Two qubits with XY exchange, and one mode with transverse coupling

With Pauli matrices X, Y, Z and an untruncated oscillator a, in units of a's quantum,
H = 0.5(Z₁ + Z₂) + 0.25(X₁X₂ + Y₁Y₂) + a†a + 0.4(X₁ + X₂)(a + a†).
Bound the ground energy E from below, by sums of squares and by constraints on the ground state's moments.

Bounds are rounded outwards (lower ones down, upper ones up). Gaps and percentages come from the printed numbers, unless stated otherwise.

H is real and commutes with Z₁Z₂(−1)^(a†a) and the relabelling (2 → 1, 1 → 2). A Ritz state with up to 8 quanta gives E ≤ −1.16200640, which is S ≈ 0.162 below the uncoupled level at −1.000. Dropping the square A†A with A = 0.4(X₁ + X₂) + a leaves −0.32 + 0.5(Z₁ + Z₂) − 0.07X₁X₂ + 0.25Y₁Y₂, so E ≥ −1.3700, a gap of 1.3 S.

Any other squares A†A may be dropped too, if what remains acts on the qubits alone. Letting A combine a, a† and qubit operators of the same symmetry gives −1.1677, closing 97% of that gap. Further terms in A, the best pair first, with the runners-up in brackets:
X₁X₂a and X₁X₂a†: −1.16261, 99.7% closed (in their place, the pair with Z₁Z₂a would reach about −1.16344 and that with Y₁Y₂a −1.16415).

Pruned and rounded, such a certificate is H = R + Σ Qᵢⱼvᵢ†vⱼ, with Q positive semidefinite and given by its lower triangle:
v = (X₁ + X₂, i(Y₁ + Y₂), a, a†),
Q = [0.215; −0.179, 0.181; 0.296, −0.122, 0.908; 0.104, −0.122, 0, 0.092].
Expanding reproduces H's terms with oscillators, here up to adjoints and relabelling:
X₁a: 0.296 + 0.104 = 0.4
a†a: 0.908 + 0.092 = 1
iY₁a: 0.122 − 0.122 = 0
What remains is R = −0.884 + 0.142(Z₁ + Z₂) − 0.18X₁X₂ − 0.112Y₁Y₂, whose lowest eigenvalue gives E ≥ −1.177. This short version closes 93% of the first gap.

Allowing every A that is linear in the oscillator is the same as minimizing ⟨H⟩ over moments of degree 2 with all ⟨A†A⟩ ≥ 0, and gives −1.162049. An eigenstate also has ⟨[H, O]⟩ = 0, which that optimum violates. For example, with shares from unrounded bounds:
[H, X₁X₂a²] = −0.8(X₁a + X₂a) − 2X₁X₂a² + i(X₁Y₂a² + Y₁X₂a²) has the mean −0.0011. Imposed alone, it closes under 1% of what is left.
[H, X₁a] = −0.4 − 0.4X₁X₂ − X₁a + iY₁a − 0.5iZ₁Y₂a has the mean 2.8e-4. Imposed alone, it closes under 1% of what is left.
[H, iY₁Z₂a] = 0.4(Y₁Y₂ − Z₁Z₂) − 0.5X₂a + X₁Z₂a − iY₁Z₂a + 0.8(Y₁Y₂a² + Y₁Y₂a†a − Z₁Z₂a² − Z₁Z₂a†a) has the mean 2.8e-4. Imposed alone, it closes under 1% of what is left.
A ground state has ⟨O†[H, O]⟩ ≥ 0 as well, since O cannot lower its energy. One case limits the fourth moment:
O = a²: ⟨0.8(X₁a†²a + X₂a†²a) + 2a†²a²⟩ ≤ 0.

In the table O runs over the products whose commutator fits the degree, and ⟨Oᵢ†[H, Oⱼ]⟩ is a positive matrix. A row keeps the bound from a subset of its constraints if that came out higher.
constraints | moments | lower bound | gap/S | time
degree 2: squares | 19 | −1.162049 | 2.6e-4 | 10 ms
and [H, O] | 19 | −1.162034 | 1.7e-4 | 20 ms
and O†[H, O] | 19 | −1.162034 | 1.7e-4 | 50 ms
degree 4: squares alone | 44 | −1.162049 | 2.6e-4 | 30 ms
and O†[H, O] for O = a² | 44 | −1.1620106 | 2.6e-5 | 30 ms
and [H, O] | 44 | −1.1620085 | 1.3e-5 | 30 ms
and O†[H, O] | 44 | −1.16200642* | 1.2e-7 | 0.1 s
*Proved, but the solver was too inaccurate to tell whether these constraints give more.
Squares of degree 4 alone gain nothing, as their quartic terms cannot cancel. The solver's residuals are bounded with the ground state's ‖aᵏψ‖ ≤ 0.8ᵏ, which follows from taking those powers for O. Maximizing ⟨H⟩ under the last row's constraints gives E ≤ −1.1620064 with no trial state.

With ⟨H⟩ held below the Ritz bound, the sixth row encloses these moments of the equal mixture of ground states:
moment | first row's optimum (uncertified) | proved
⟨Z₁⟩ | −0.906 | [−0.9061, −0.9060]
⟨X₁X₂⟩ | 0.226 | [0.2260, 0.2261]
⟨Y₁Y₂⟩ | −0.074 | [−0.0745, −0.0744]
⟨X₁a⟩ | −0.257 | [−0.2572, −0.2571]
⟨a²⟩ | 0.206 | [0.2057, 0.2058]
⟨a†a⟩ | 0.118 | [0.1176, 0.1177]